Lattice gas on the stacked kagome lattice, with V₁, V₁′, V₂ and V₃

The infinite stacked kagome lattice consists of the integer points (x, y, z) with x and y not both even, with metric R² = x² + xy + y² + z². Each site has an occupation n = 0 or 1, and H = Σ V nᵢnⱼ, counting each pair once, with couplings labelled by symmetry class.

class | R² | example | pairs per site
1 | 1 | (1,0,0) to (0,1,0), Δz = 0 | 2
1′ | 1 | (1,0,0) to (1,0,1), Δz = ±1 | 1
2 | 2 | (0,1,0) to (1,0,1) | 4
3 | 3 | (−1,0,0) to (0,1,0) | 2

Bound the least energy per site E₀ at each density θ from 0 to 1/2, for (V₁, V₁′, V₂, V₃) = (6, 3, 3, 1), (4, 3, 1, 3) and (6, 2, 1, 2).

With spatial averages θ = ⟨n⟩ and P = ⟨nᵢnⱼ⟩, the energy per site is E = 2V₁P₁ + V₁′P₁′ + 4V₂P₂ + 2V₃P₃. An inequality that holds in every state of a small cluster can be averaged over all the cluster's symmetry images. That makes it a linear constraint on these moments in any configuration, periodic or not. Below, a, b, c, … are the values on a cluster's sites, in order, and brackets give the classes of their pairs. Coexisting domains of two structures attain the chord between their points (θ, E). Kanamori's method proves a chord to be E₀ by writing E minus the chord as a sum of nonnegative terms.

For (6, 3, 3, 1), E = 12P₁ + 3P₁′ + 12P₂ + 2P₃. A search of periodic cells suggests these structures, with moments (θ, P₁, P₁′, P₂, P₃):
I: the empty lattice; (0, 0, 0, 0, 0); E = 0
II: particles only at (1,1,0), with periods (2,0,0), (0,2,0), (0,0,2) (6-site cell, space group Cmmm); (1/6, 0, 0, 0, 0); E = 0
III: particles only where y ≡ 0 mod 2 (3-site cell, space group Cmmm); (1/3, 0, 1/3, 0, 0); E = 1
IV: particles only at (1,0,0), (1,1,0), (1,1,1), with periods (2,0,0), (0,2,0), (0,0,2) (6-site cell, space group P2/m); (1/2, 1/6, 1/3, 1/6, 1/6); E = 16/3

Chord I–II is exact, as E = 12P₁ + 3P₁′ + 12P₂ + 2P₃ ≥ 0.
On the 6-site cluster a (1,0,0), b (0,1,0), c (1,1,0), d (1,0,1), e (0,1,1), f (1,1,1) [ab, ac, bc, de, df, ef in class 1; ad, be, cf in 1′; ae, af, bd, bf, cd, ce in 2], the integer N = a+b+c+d+e+f has ⟨N⟩ = 6θ and ⟨N²⟩ = 6θ + 12P₁ + 6P₁′ + 12P₂, so (N−1)(N−2) ≥ 0 gives L₁ = 1 − 6θ + 6P₁ + 3P₁′ + 6P₂ ≥ 0.
Chord II–III is exact, as E − (6θ − 1) = L₁ + 6P₁ + 6P₂ + 2P₃ ≥ 0.
On the equilateral triangle a (1,−1,0), b (−1,0,0), c (0,1,0) [all pairs in class 3], (a+b+c−1)(a+b+c−2) ≥ 0 gives L₂ = 1 − 3θ + 3P₃ ≥ 0.
On (1,0,0), (0,1,0), (1,1,1) [ab in 1; ac, bc in 2], (a+b+c−1)(a+b+c−2) ≥ 0 gives L₃ = 1 − 3θ + P₁ + 2P₂ ≥ 0.
On (1,0,0), (0,1,0), (1,1,0) [all pairs in class 1], (a+b+c−1)(a+b+c−2) ≥ 0 gives L₄ = 1 − 3θ + 3P₁ ≥ 0.
On the sites of L₁, N = a+b+c+d+e+f has ⟨N⟩ = 6θ and ⟨N²⟩ = 6θ + 12P₁ + 6P₁′ + 12P₂, so (N−2)(N−3) ≥ 0 gives L₅ = 1 − 4θ + 2P₁ + P₁′ + 2P₂ ≥ 0.
Chord III–IV is exact, as E − (26θ − 23/3) = (2/3)L₂ + 3L₃ + L₄ + 3L₅ ≥ 0.

So at chemical potential μ the ground state has θ = 1/6 for 0 < μ < 6 and θ = 1/3 for 6 < μ < 26. A linear program at fixed θ also bounds E₀, starting from the range that the one-site moment leaves each term alone (Fréchet's inequalities). The table gives its bound at the θ of II, III and IV as larger clusters are admitted, and the worst gap there, relative to the 20/9 by which III beats a random arrangement with the same θ, which has E = 29/9.

θ | 1/6 | 1/3 | 1/2 | gap
each term alone (Fréchet) | 0 | 0 | 0 | 240%
plus L on ≤ 3 sites | 0 | 0 | 13/3 | 45%
plus L on ≤ 6 sites | 0 | 1 | 16/3 | 0

For (4, 3, 1, 3), E = 8P₁ + 3P₁′ + 4P₂ + 6P₃. The candidates are:
I: θ = 0, E = 0
II: θ = 1/6, E = 0
V: particles only at (1,0,0), (1,1,1), with periods (2,0,0), (0,2,0), (0,0,2) (6-site cell, space group Cccm); (1/3, 0, 0, 1/6, 0); E = 2/3
VI: particles only where y + z ≡ 0 mod 2 (6-site cell, space group Cmmm); (1/2, 1/6, 0, 1/3, 1/6); E = 11/3

Chord I–II is exact, as E = 8P₁ + 3P₁′ + 4P₂ + 6P₃ ≥ 0.
Chord II–V is exact, as E − (4θ − 2/3) = (2/3)L₁ + 4P₁ + P₁′ + 6P₃ ≥ 0.
Chord V–VI is exact, as E − (18θ − 16/3) = 2L₂ + (4/3)L₄ + 2L₅ + P₁′ ≥ 0.
So θ = 1/6 for 0 < μ < 4 and θ = 1/3 for 4 < μ < 18.

For (6, 2, 1, 2), E = 12P₁ + 2P₁′ + 4P₂ + 4P₃. The candidates are:
I: θ = 0, E = 0
II: θ = 1/6, E = 0
III: θ = 1/3, E = 2/3
VI: θ = 1/2, E = 4

Chord I–II is exact, as E = 12P₁ + 2P₁′ + 4P₂ + 4P₃ ≥ 0.
Chord II–III is exact, as E − (4θ − 2/3) = (2/3)L₁ + 8P₁ + 4P₃ ≥ 0.
Chord III–VI is exact, as E − (20θ − 6) = (4/3)L₂ + (8/3)L₄ + 2L₅ ≥ 0.
So θ = 1/6 for 0 < μ < 4 and θ = 1/3 for 4 < μ < 20.

The searches whose results were kept took 0.02 s, with candidate clusters and inequalities already listed.